Ising model on the stuffed kagome lattice, with J₁, J₁′, J₂, J₂′, J₃′ and J₃″

The infinite stuffed kagome lattice consists of the integer points (x, y), of type A where x and y are both even and B elsewhere, with metric R² = x² + xy + y². Each site has a spin σ = ±1, and H = Σ J σᵢσⱼ, counting each pair once, with couplings labelled by symmetry class.

class | R² | example | pairs per site
1 | 1 | (0,0) to (1,0), A–B | 3/2
1′ | 1 | (1,0) to (0,1), B–B | 3/2
2 | 3 | (0,0) to (1,1), A–B | 3/2
2′ | 3 | (−1,0) to (0,1), B–B | 3/2
3′ | 4 | (0,0) to (2,0), A–A | 3/4
3″ | 4 | (−1,0) to (1,0), B–B, ends share 1 class-1 neighbour | 3/4

Bound the ground-state energy per site, E₀, for (J₁, J₁′, J₂, J₂′, J₃′, J₃″) = (4, 2, −1, −1, 1, 1), (8, 2, 1, −8, −4, 7), (6, 5, 2, 1, 4, 5), (3, 2, −1, 1, 2, 1) and (−10, 3, 7, 2, −10, −3).

With spatial averages C = ⟨σᵢσⱼ⟩, the energy per site is E = (3/2)J₁C₁ + (3/2)J₁′C₁′ + (3/2)J₂C₂ + (3/2)J₂′C₂′ + (3/4)J₃′C₃′ + (3/4)J₃″C₃″. An inequality that holds in every state of a small cluster can be averaged over all the cluster's symmetry images. That makes it a linear constraint on these moments in any configuration, periodic or not. Below, a, b, c, … are the values on a cluster's sites, in order, and brackets give the classes of their pairs. Each step adds a constraint that the last optimum violates, and minimizes E again. The steps were picked from a wider search, with the final certificate known.

For (4, 2, −1, −1, 1, 1), E = 6C₁ + 3C₁′ − (3/2)C₂ − (3/2)C₂′ + (3/4)C₃′ + (3/4)C₃″. Term by term, E ≥ −27/2 at the moments (C₁, C₁′, C₂, C₂′, C₃′, C₃″) = (−1, −1, 1, 1, −1, −1).
On the equilateral triangle a (0,0), b (1,0), c (0,1) [ab, ac in class 1; bc in 1′], ⟨(a+b+c)²⟩ = 3 + 4C₁ + 2C₁′ ≥ 1, as the sum is odd, so L₁ = 1 + 2C₁ + C₁′ ≥ 0. It was −2 at the last optimum; now linear programming gives E ≥ −15/2 at (−1, 1, 1, 1, −1, −1).
On the straight row a (−1,0), b (0,0), c (1,0) [ab, bc in 1; ac in 3″], (a+b+c)² ≥ 1 gives L₂ = 1 + 2C₁ + C₃″ ≥ 0. It was −2, but (0, −1, 1, 1, −1, −1) still reaches −15/2.
On (0,0), (1,0), (1,1) [ab in 1; bc in 1′; ac in 2], (b+c−a)² ≥ 1 gives L₃ = 1 − C₁ + C₁′ − C₂ ≥ 0. It was −1; now E ≥ −7 at (−1/3, −1/3, 1, 1, −1, −1/3).
On (0,0), (1,0), (2,0) [ab, bc in 1; ac in 3′], (a+b+c)² ≥ 1 gives L₄ = 1 + 2C₁ + C₃′ ≥ 0. It was −2/3; now E ≥ −13/2 at (−1/3, −1/3, 1, 1, −1/3, −1/3).
The certificate is E + 13/2 = 2L₁ + (3/4)L₂ + L₃ + (3/4)L₄ + (1/2)(1 − C₂) + (3/2)(1 − C₂′), in which no term is negative. From above, a search of periodic cells suggests σ = +1 only where x − y ≡ 0 mod 3 (12-site √3×√3 cell). Per cell 12 of 18, 12 of 18, 0 of 18, 0 of 18, 6 of 9 and 6 of 9 pairs are antiparallel, which matches the optimum, so E₀ = −13/2.
Relative to the ordering energy (a uniformly random configuration’s energy minus this one’s), 13/2, the gap went 108%, 15%, 15%, 7.7%, 0, and dropping one constraint reopens it to 62% (L₁), 7.7% (L₂), 15% (L₃) or 7.7% (L₄). For general couplings the multipliers are (J₁ + J₁′ − J₃′ − J₃″)/2 on L₁, 3J₃″/4 on L₂, (2J₁′ + J₃′ + J₃″ − J₁)/2 on L₃, 3J₃′/4 on L₄, (J₁ − 2J₁′ − 3J₂ − J₃′ − J₃″)/2 on (1 − C₂) and −3J₂′/2 on (1 − C₂′). Varying J₃′ alone, the proof holds for 0 ≤ J₃′ ≤ 2.

For (8, 2, 1, −8, −4, 7), E = 12C₁ + 3C₁′ + (3/2)C₂ − 12C₂′ − 3C₃′ + (21/4)C₃″. With L₁ to L₄, E ≥ −99/4 at (0, −1, −1, 1, 1, −1).
On (1,0), (0,1), (1,1) [all pairs in class 1′], (a+b+c)² ≥ 1 gives L₅ = 1 + 3C₁′ ≥ 0. It was −2; now E ≥ −93/4 at (−1/3, −1/3, −1, 1, 1, −1/3).
On the sites of L₃, (a+b+c)² ≥ 1 gives L₆ = 1 + C₁ + C₁′ + C₂ ≥ 0. It was −2/3; now E ≥ −89/4 at (−1/3, −1/3, −1/3, 1, 1, −1/3).
The certificate is E + 89/4 = (21/4)L₂ + (1/2)L₅ + (3/2)L₆ + 12(1 − C₂′) + 3(1 − C₃′). Take σ = −1 only at (0,0), (2,0), (0,1), (3,1), (0,2), (1,2), with periods (2,2), (−2,4) (12-site √3×√3 cell). Per cell 12 of 18, 12 of 18, 12 of 18, 0 of 18, 0 of 9 and 6 of 9 pairs are antiparallel, which matches the optimum, so E₀ = −89/4.
Relative to the ordering energy, 89/4, the gap went 11%, 4.5%, 0, and dropping one constraint reopens it to 38% (L₂), 4.5% (L₅) or 4.5% (L₆). For general couplings the multipliers are (3J₁ − 3J₂ − 3J₃″)/4 on L₁, 3J₃″/4 on L₂, (2J₁′ + J₃″ − J₁ − J₂)/4 on L₅, 3J₂/2 on L₆, −3J₂′/2 on (1 − C₂′) and −3J₃′/4 on (1 − C₃′). Varying J₃′ alone, the proof holds for J₃′ ≤ 0.

For (6, 5, 2, 1, 4, 5), E = 9C₁ + (15/2)C₁′ + 3C₂ + (3/2)C₂′ + 3C₃′ + (15/4)C₃″. With L₁ to L₆, E ≥ −51/4 at (0, −1/3, −2/3, −1, −1, −1).
On (2,0), (0,1), (1,2) [ab, ac in 2; bc in 2′], (a+b+c)² ≥ 1 gives L₇ = 1 + 2C₂ + C₂′ ≥ 0. It was −4/3; now E ≥ −43/4 at (0, −1/3, −2/3, 1/3, −1, −1).
On (0,0), (2,0), (0,2) [all pairs in class 3′], (a+b+c)² ≥ 1 gives L₈ = 1 + 3C₃′ ≥ 0. It was −2; now E ≥ −37/4 at (−1/3, −1/3, −1/3, −1/3, −1/3, −1/3).
On a (0,0), b (1,0), c (2,0), d (0,1), e (0,2) [ab, ad, bc, de in 1; bd in 1′; be, cd in 2; ac, ae, ce in 3′], ⟨(a+b+c+d+e)²⟩ = 5 + 8C₁ + 2C₁′ + 4C₂ + 6C₃′ ≥ 1, so L₉ = 2 + 4C₁ + C₁′ + 2C₂ + 3C₃′ ≥ 0. It was −4/3; now E ≥ −9 at (−1/6, −1/3, 0, −1, −1/3, −2/3).
On a (0,−1), b (−1,0), c (0,0), d (1,0), e (0,1) [ac, bc, cd, ce in 1; ab, de in 1′; ad, be in 2′; ae, bd in 3″], ⟨(a+b+c+d+e)²⟩ = 5 + 8C₁ + 4C₁′ + 4C₂′ + 4C₃″ ≥ 1, so L₁₀ = 1 + 2C₁ + C₁′ + C₂′ + C₃″ ≥ 0. It was −4/3; now E ≥ −97/12 at (0, −1/3, −2/3, 1/3, −1/9, −1).
On a (2,2), b (3,0), c (1,0), d (0,1), e (0,3) [cd in 1′; ab, ea in 2; bc, de in 3″], one of a ≠ b, b ≠ c, c ≠ d, d ≠ e, e ≠ a must fail. Their failure rates obey 2(1 + C₂)/2 + 2(1 + C₃″)/2 + (1 + C₁′)/2 ≥ 1, or L₁₁ = 3 + C₁′ + 2C₂ + 2C₃″ ≥ 0. It was −2/3; now E ≥ −31/4 at (0, −1/3, −1/3, 1/3, −1/3, −1).
The certificate is E + 31/4 = L₂ + (3/2)L₅ + L₉ + (3/2)L₁₀ + (1/2)L₁₁ + (1/4)(1 + C₃″). Take σ = −1 only where 3x + y ≡ 0, 1, 5, 6 mod 8 (16-site cell). Per cell 12 of 24, 16 of 24, 16 of 24, 8 of 24, 8 of 12 and 12 of 12 pairs are antiparallel, which matches the optimum, so E₀ = −31/4.
Relative to the ordering energy, 31/4, the gap went 65%, 39%, 19%, 16%, 4.3%, 0, and dropping one constraint reopens it to 8.6% (L₂), 39% (L₅), 11% (L₉), 16% (L₁₀) or 4.3% (L₁₁). The simpler choice of σ = −1 only where 2x + y ≡ 0, 3 mod 4 (8-site cell) has moments (−1/3, −1/3, 1/3, 1/3, −1/3, −1/3), so the certificate's nonzero terms are L₁₁ = 8/3 and 1 + C₃″ = 2/3, and it lies (1/2)·(8/3) + (1/4)·(2/3) = 3/2 above the lower bound.

For (3, 2, −1, 1, 2, 1), E = (9/2)C₁ + 3C₁′ − (3/2)C₂ + (3/2)C₂′ + (3/2)C₃′ + (3/4)C₃″. With L₁ to L₁₁, E ≥ −21/4 at (−1/3, −1/3, 1, −1, −1/3, 1).
On the sites of L₇, (b+c−a)² ≥ 1 gives L₁₂ = 1 − 2C₂ + C₂′ ≥ 0. It was −2; now E ≥ −15/4 at (−1/3, −1/3, 2/3, 1/3, −1/3, −1/3).
The certificate is E + 15/4 = (3/2)L₁ + (1/4)L₅ + (1/2)L₈ + (3/4)L₁₀ + (3/4)L₁₂. Take σ = −1 only at (0,0), (1,0), (3,0), (1,1), (0,2), (1,3), (1,4), (0,5), with periods (2,2), (4,−4) (16-site cell). Per cell 16 of 24, 16 of 24, 4 of 24, 8 of 24, 8 of 12 and 8 of 12 pairs are antiparallel, which matches the optimum, so E₀ = −15/4.
Relative to the ordering energy, 15/4, the gap went 40%, 0, and dropping one constraint reopens it to 13% (L₅), 18% (L₁₀) or 40% (L₁₂). Dropping just L₁ or L₈ costs nothing. The simpler choice of σ = +1 only where x − y ≡ 0 mod 3 (12-site √3×√3 cell) has moments (−1/3, −1/3, 1, 1, −1/3, −1/3), so the certificate's nonzero term is L₁₀ = 2/3, and it lies (3/4)·(2/3) = 1/2 above the lower bound.

For (−10, 3, 7, 2, −10, −3), E = −15C₁ + (9/2)C₁′ + (21/2)C₂ + 3C₂′ − (15/2)C₃′ − (9/4)C₃″. With L₁ to L₁₂, E ≥ −135/4 at (1, −1/3, −1, 1, 1, 1).
On (0,0), (2,0), (0,1) [ac in 1; bc in 2; ab in 3′], (b+c−a)² ≥ 1 gives L₁₃ = 1 − C₁ + C₂ − C₃′ ≥ 0. It was −2; now E ≥ −83/4 at (1, −1/3, −1/3, −1/3, −1/3, 1).
On the sites of L₁, (b+c−a)² ≥ 1 gives L₁₄ = 1 − 2C₁ + C₁′ ≥ 0. It was −4/3; now E ≥ −67/4 at (1/3, −1/3, 0, −1, 2/3, 1).
On (1,−1), (−1,0), (0,1) [all pairs in class 2′], (a+b+c)² ≥ 1 gives L₁₅ = 1 + 3C₂′ ≥ 0. It was −2; now E ≥ −63/4 at (1/3, −1/3, −1/3, −1/3, 1/3, 1).
On a (1,−1), b (0,0), c (1,0), d (2,0), e (0,1) [ab, bc, be, cd in 1; ac, ce in 1′; ad, de in 2; ae in 2′; bd in 3′], ⟨(a−b+c+d+e)²⟩ = 5 − 4C₁ + 4C₁′ + 4C₂ + 2C₂′ − 2C₃′ ≥ 1, so L₁₆ = 2 − 2C₁ + 2C₁′ + 2C₂ + C₂′ − C₃′ ≥ 0. It was −2/3; now E ≥ −185/12 at (5/9, 1/9, −1/3, −1/3, 1/9, 1).
On (−1,0), (1,0), (0,1) [bc in 1′; ac in 2′; ab in 3″], (a−b+c)² ≥ 1 gives L₁₇ = 1 − C₁′ + C₂′ − C₃″ ≥ 0. It was −4/9; now E ≥ −15 at (1/2, 0, −1/2, 0, 0, 1).
The certificate is E + 15 = (15/16)L₇ + (51/8)L₁₃ + (51/16)L₁₄ + (9/8)L₁₆ + (15/16)L₁₇ + (21/16)(1 − C₃″). Take σ = +1 only at (0,0), (1,0), (3,0), (0,1), (3,1), (0,3), (1,3), with periods (4,0), (0,4) (16-site 2×2 cell). Per cell 6 of 24, 12 of 24, 18 of 24, 12 of 24, 6 of 12 and 0 of 12 pairs are antiparallel, which matches the optimum, so E₀ = −15.
Relative to the ordering energy, 15, the gap went 125%, 38%, 12%, 5.0%, 2.8%, 0, and dropping one constraint reopens it to 2.8% (L₇), 85% (L₁₃), 16% (L₁₄), 5.0% (L₁₆) or 2.8% (L₁₇). As C₂′ = −(1/4)L₇ − (1/2)L₁₃ − (1/4)L₁₄ + (1/2)L₁₆ + (3/4)L₁₇ − (3/4)(1 − C₃″), any configuration within ε of E₀ has −(4/7)ε ≤ C₂′ ≤ (4/5)ε.

The searches whose results were kept took 0.02 s, with candidate clusters and inequalities already listed.